Bounds on the magnetization curve of the mixed-spin (1/2, 1) Heisenberg antiferromagnet on a bond-depleted triangular lattice, J = (1/2, 1, 1/2)

Spins 1/2 (A and B sites) and 1 (C sites) sit on an infinite triangular lattice with 1/9 of its bonds removed. Its 2D cell has nine sites (A1, A2, B, C1 to C6), and C3(0,1) is C3 shifted by (0,1) cells. Each cell's 24 bonds form three symmetry classes:
class 1, J₁ = 1/2: A1–C1, A1–C2, A1–C3(0,1), A1–C4(0,1), A1–C5(1,0), A1–C6(1,0), A2–C1(0,−1), A2–C2(−1,0), A2–C3(−1,0), A2–C4, A2–C5, A2–C6(0,−1) (making a connected net)
class 2, J₂ = 1: C1–C2, C1–C6, C2–C3, C3–C4, C4–C5, C5–C6 (making hexagons)
class 3, J₃ = 1/2: B–C1, B–C2, B–C3, B–C4, B–C5, B–C6 (making six-arm stars)
H = Σ J Sᵢ·Sⱼ − h Σ Sᶻᵢ counts each bond once, with ħ = 1. Bound the ground-state energy per site e at every h ≥ 0, and the field h* at which all spins become polarized.

Decimal bounds and ranges are rounded outwards (lower ends down, upper ends up), the cone's coefficient of sin²θ up and its highest h down. Gaps and the trial energy's size come from the rounded bounds.

Let c₁, c₂, c₃ be the mean of ⟨S·S⟩ over each class, and m that of ⟨Sᶻ⟩, which by site letter is m = (2/9)m(A) + (1/9)m(B) + (2/3)m(C). Then e = (2/3)c₁ + (2/3)c₂ + (1/3)c₃ − hm. A piece with total spin T has Tᶻ ≤ T, so any rising line under its levels, plotted against T, is an operator inequality in Tᶻ. Averaged over the piece's symmetry copies, it holds for these means in any state. S₁, S₂, … are a piece's spins as listed, and a sum of spins shares its letter with its quantum number.

The bond A1–C1 has levels −1, 1/2 at T = 1/2, 3/2, so c₁ ≥ max[−1, (3/2)m(A) + (3/2)m(C) − 7/4].
The bond C1–C2 has levels −2, −1, 1 at T = 0, 1, 2, so c₂ ≥ max[−2, 2m(C) − 2, 4m(C) − 3].
The bond B–C1 likewise gives c₃ ≥ max[−1, (3/2)m(B) + (3/2)m(C) − 7/4].
(a) On the triangle {A1, C1, C2}, T = S₁+S₂+S₃ gives S₁·S₂ + S₁·S₃ + S₂·S₃ = (1/2)T(T+1) − 19/8. Its lowest level for each T is −2, −1/2, 2 at T = 1/2, 3/2, 5/2, and Tᶻ averages to m(A) + 2m(C). So
  2c₁ + c₂ ≥ max[−2, (3/2)m(A) + 3m(C) − 11/4, (5/2)m(A) + 5m(C) − 17/4].
(b) The triangle {B, C1, C6} has the levels of (a), and Tᶻ averages to m(B) + 2m(C). So
  c₂ + 2c₃ ≥ max[−2, (3/2)m(B) + 3m(C) − 11/4, (5/2)m(B) + 5m(C) − 17/4].
(c) On the two-arm star {C1, C2, C6}, K = S₂+S₃ and T = S₁+K give S₁·K = (1/2)T(T+1) − (1/2)K(K+1) − 1. Its lowest level for each T is −2, −3, −1, 2 at T = 0, 1, 2, 3, and Tᶻ averages to 3m(C). So
  2c₂ ≥ max[−3, 6m(C) − 5, 9m(C) − 7].

Minimizing e under these, with c₁ ≤ 1/2, c₂ ≤ 1, c₃ ≤ 1/2, |m(A)| ≤ 1/2, |m(B)| ≤ 1/2 and |m(C)| ≤ 1, gives a broken line:
h | optimal c₁, c₂, c₃ | optimal m(A), m(B), m(C) | e ≥
0 to 9/4 | −1/4, −3/2, −1/4 | 0, 0, 1/4 | −5/4 − (1/6)h
9/4 to 11/4 | 1/8, −3/2, 1/8 | 1/2, 1/2, 1/4 | −7/8 − (1/3)h
11/4 to 19/4 | 1/4, −1, 1/4 | 1/2, 1/2, 1/2 | −5/12 − (1/2)h
above 19/4 | 1/2, 1, 1/2 | 1/2, 1/2, 1 | 7/6 − (5/6)h
As e is concave in h, and its slope is at least −5/6, only the corners need proof, each by a positive combination of the inequalities:
  h = 0: e = (1/3)(2c₁ + c₂) + (1/6)(c₂ + 2c₃) + (1/6)c₂ ≥ −2/3 − 1/3 − 1/4 = −5/4
  h = 9/4: e = (1/6)(4c₁ + 2c₂ − 3m(A) − 6m(C)) + (1/12)(2c₂ + 4c₃ − 3m(B) − 6m(C)) + (1/6)c₂ ≥ −11/12 − 11/24 − 1/4 = −13/8
  h = 11/4: e = (1/9)(−m(A)) + (1/18)(−m(B)) + (1/6)(c₂ − 2m(C)) + (1/6)(4c₁ + 2c₂ − 3m(A) − 6m(C)) + (1/12)(2c₂ + 4c₃ − 3m(B) − 6m(C)) ≥ −1/18 − 1/36 − 1/3 − 11/12 − 11/24 = −43/24
  h = 19/4: e = (2/9)(−m(A)) + (1/9)(−m(B)) + (1/6)(c₂ − 4m(C)) + (1/6)(4c₁ + 2c₂ − 5m(A) − 10m(C)) + (1/12)(2c₂ + 4c₃ − 5m(B) − 10m(C)) ≥ −1/9 − 1/18 − 1/2 − 17/12 − 17/24 = −67/24

Trial states give upper bounds. In the cone state the spins have azimuth 0° at A1, 0° at A2, 0° at B, 100° at C1, 260° at C2, 100° at C3, 260° at C4, 100° at C5, 260° at C6 in every cell, and one polar angle θ. So e ≤ −0.7132 sin²θ + (7/6) cos²θ − (5/6)h cos θ, which is least at cos θ ≈ 0.2216 h, up to 1.
State 1 has C1, C3 and C5 down and the rest up: c₁ = 0, c₂ = −1, c₃ = 0 and m = 1/6, so e ≤ −2/3 − (1/6)h.
State 2 has all spins up: c₁ = 1/2, c₂ = 1, c₃ = 1/2 and m = 5/6, so e ≤ 7/6 − (5/6)h.

The pieces are added one at a time below. Gaps are relative to 0.713, the size of the trial energy at h = 0. The last column is what the inequalities allow once e is at most the trial energy, before that is rounded.
h | e ≥ from bonds | with (a) | with (b) | with (c) | e ≤ | gap | m over its saturated value
0 | −2.334 | −1.667 | −1.334 | −1.250 | −0.713 (cone) | 75% | ≤ 0.48
1 | −2.500 | −1.834 | −1.500 | −1.417 | −0.833 (state 1) | 82% | ≤ 0.63
2 | −2.667 | −2.000 | −1.667 | −1.584 | −1.082 (cone) | 70% | ≤ 0.75
3 | −2.834 | −2.167 | −1.917 | −1.917 | −1.544 (cone) | 52% | 0.11 to 0.86
4 | −3.000 | −2.612 | −2.417 | −2.417 | −2.190 (cone) | 32% | 0.38 to 0.97

Above h = 19/4 the lower bound equals the polarized state's energy, so h* ≤ 19/4 = 4.75. The cone is lower than that state up to h = 4.511. Small tilts εu, with u = 0, 0, 0, 1, −1, 1, −1, 1, −1 on A1, A2, B, C1, C2, C3, C4, C5, C6, do better. As Σ(uᵢ − uⱼ)² is 12, 24 and 6 by class, they change a cell's energy by ε²/2 times hΣSᵢuᵢ² − ΣJSᵢSⱼ(uᵢ − uⱼ)² = 6h − 57/2, which is negative for h < 19/4. So h* = 19/4 exactly.